Lowest level of a polyomino of 13 squares with repulsive and attractive walls

· A · · ·
· B C D E
F G H I ·
J K · · ·
L M · · ·

In the union of these 13 unit squares, a particle has the energy ∫|∇ψ|² + ∮αψ², so that ∂ψ/∂n + αψ = 0 on the boundary. Here α = −1 along the bottom of HI and the right of E; and α = 2 on every other wall. Bound the lowest eigenvalue λ, in the continuum, and decide its sign. Where is the coarse lower bound's slack?

Bounds are rounded outwards (lower ones down, upper ones up). Gaps come from the printed numbers.

A constant ψ gives λ ≤ (2×17 − 1×3)/13 = 31/13. Along a straight run of squares, the energy per unit probability is at least the lowest level of an interval with the same length and end coefficients.

direction | runs | length | α at the ends | level ≥
along x | A | 1 | 2, 2 | 2.9606
along x | BCDE | 4 | −1, 2 | −0.9996
along x | FGHI | 4 | 2, 2 | 0.3997
along x | JK, LM | 2 | 2, 2 | 1.1596
along y | ABGKM | 5 | 2, 2 | 0.2761
along y | CH, DI | 2 | −1, 2 | −0.9742
along y | E | 1 | 2, 2 | 2.9606
along y | FJL | 3 | 2, 2 | 0.6319

No square's two runs are cheaper than C's, so slicing gives λ ≥ −1.9738.

From above, try a piecewise bilinear ψ with these corner values:

 ·  0  0  ·  ·  ·
 ·  1  2  2  1  1
 0  2  6  7  3  0
 1  3  6 20 10  ·
 1  2  0  ·  ·  ·
 0  0  0  ·  ·  ·

Summed over A to M, ∫|∇ψ|² = (16 + 84 + 124 + 120 + 24 + 30 + 76 + 760 + 930 + 16 + 100 + 16 + 16)/6 = 1156/3 and ∫ψ² = (28 + 312 + 712 + 438 + 66 + 96 + 688 + 3760 + 4056 + 118 + 316 + 28 + 16)/36 = 5317/18. The integral of ψ² is 419 where α = −1 and 227/3 where α = 2. So λ ≤ 2118/5317 ≤ 0.3984.

Hersch's method gives each shared edge its own number p, and adds p∫ψ² over that edge to the energy on one side and −p∫ψ² on the other, which changes nothing in total. Each square then separates into intervals with these Robin coefficients at their ends (α at walls), and λ is at least the lowest square's level. The table gives each interval's two coefficients and its ground state, with rounded constants and coordinates measured within the square, and adds up the exact levels, each rounded down.

square | x ends: ground state | y ends: ground state | level ≥
A | (2, 2): cos(1.72x − 0.86) | (−1.7, 2): sinh(1.69(1−y) + 1.2) | 2.9606 − 2.8572 = 0.1034
B | (2, −0.4): sin(0.718x + 0.34) | (−0.8, 1.7): sinh(0.596(1−y) + 0.37) | 0.5152 − 0.3558 = 0.1594
C | (0.4, 0.2): cos(0.750x − 0.49) | (−0.9, 2): sinh(0.719(1−y) + 0.38) | 0.5629 − 0.5168 = 0.0461
D | (−0.2, 1.3): sin(0.780(1−x) + 0.54) | (−0.9, 2): sinh(0.719(1−y) + 0.38) | 0.6076 − 0.5168 = 0.0908
E | (−1.3, −1): cosh(1.69(1−x) − 0.68) | (2, 2): cos(1.72y − 0.86) | −2.8673 + 2.9606 = 0.0933
F | (2, −1.2): sinh(1.13x + 0.64) | (0.2, 2): sin(1.20(1−y) + 0.54) | −1.2838 + 1.4328 = 0.1490
G | (1.2, −1.3): cosh(1.31x + 1.6) | (1.4, 0.8): cos(1.34y − 0.81) | −1.7115 + 1.8043 = 0.0928
H | (1.3, 0.1): cos(1.01x − 0.91) | (−1, 0.9): cosh(1.02(1−y) + 1.4) | 1.0187 − 1.0323 = −0.0136
I | (−0.1, 2): sin(1.01(1−x) + 0.47) | (−1, 0.9): cosh(1.02(1−y) + 1.4) | 1.0115 − 1.0323 = −0.0208
J | (2, −0.9): sinh(0.719x + 0.38) | (1.1, −0.2): sin(0.720y + 0.58) | −0.5168 + 0.5187 = 0.0019
K | (0.9, 2): cos(1.48x − 0.55) | (1.2, −1.4): cosh(1.41y + 1.3) | 2.1905 − 1.9983 = 0.1922
L | (2, −0.1): sin(1.01x + 0.47) | (2, −1.1): sinh(1.01y + 0.55) | 1.0115 − 1.0145 = −0.0030
M | (0.1, 2): sin(1.14(1−x) + 0.52) | (2, −1.2): sinh(1.13y + 0.64) | 1.2999 − 1.2838 = 0.0161

Hence λ ≥ −0.0208, set by I. Subdividing tightens this. Each row below uses the optimal p on its grid for the lower bound, and Rayleigh–Ritz with piecewise biquadratic functions for the upper one. The best trial state's kinetic energy is 1.47. Graded parts grow as 1:3:5:… from both ends.

parts per side | numbers p | functions | lower | upper | gap/kinetic energy | time
1 | 16 | 73 | 0.0098 | 0.1341 | 8.5% | 10 ms
2 equal | 84 | 249 | 0.0521 | 0.1114 | 4.0% | 30 ms
4 graded | 376 | 913 | 0.0836 | 0.1001 | 1.1% | 50 ms
8 graded | 1584 | 3489 | 0.0936 | 0.0981 | 0.31% | 0.2 s
16 graded | 6496 | 13633 | 0.0965 | 0.0978 | 0.088% | 0.8 s

The attraction is too weak to pull λ below zero, which row 1 above is the first to prove.

With undivided squares, the best p makes all 13 levels equal, and their Lagrange multipliers act as probabilities. On the best trial state the 13 inequalities have a total slack of 0.0978 − 0.0098 ≈ 0.088. The shares, uncertified, are:

square | multiplier | trial probability | slack
H | 41.9% | 40.2% | 39.5%
I | 34.9% | 37.1% | 0.7%
C | 6.0% | 6.2% | 1.6%
G | 6.7% | 5.9% | 20.2%
D | 4.4% | 5.0% | 2.3%
B | 2.6% | 2.0% | 1.2%
K | 1.2% | 1.4% | 29.0%
E | 1.0% | 1.0% | 3.9%
F | 0.5% | 0.5% | 0.6%
A | 0.2% | 0.2% | 0.7%
the other three together | 0.6% | 0.5% | 0.3%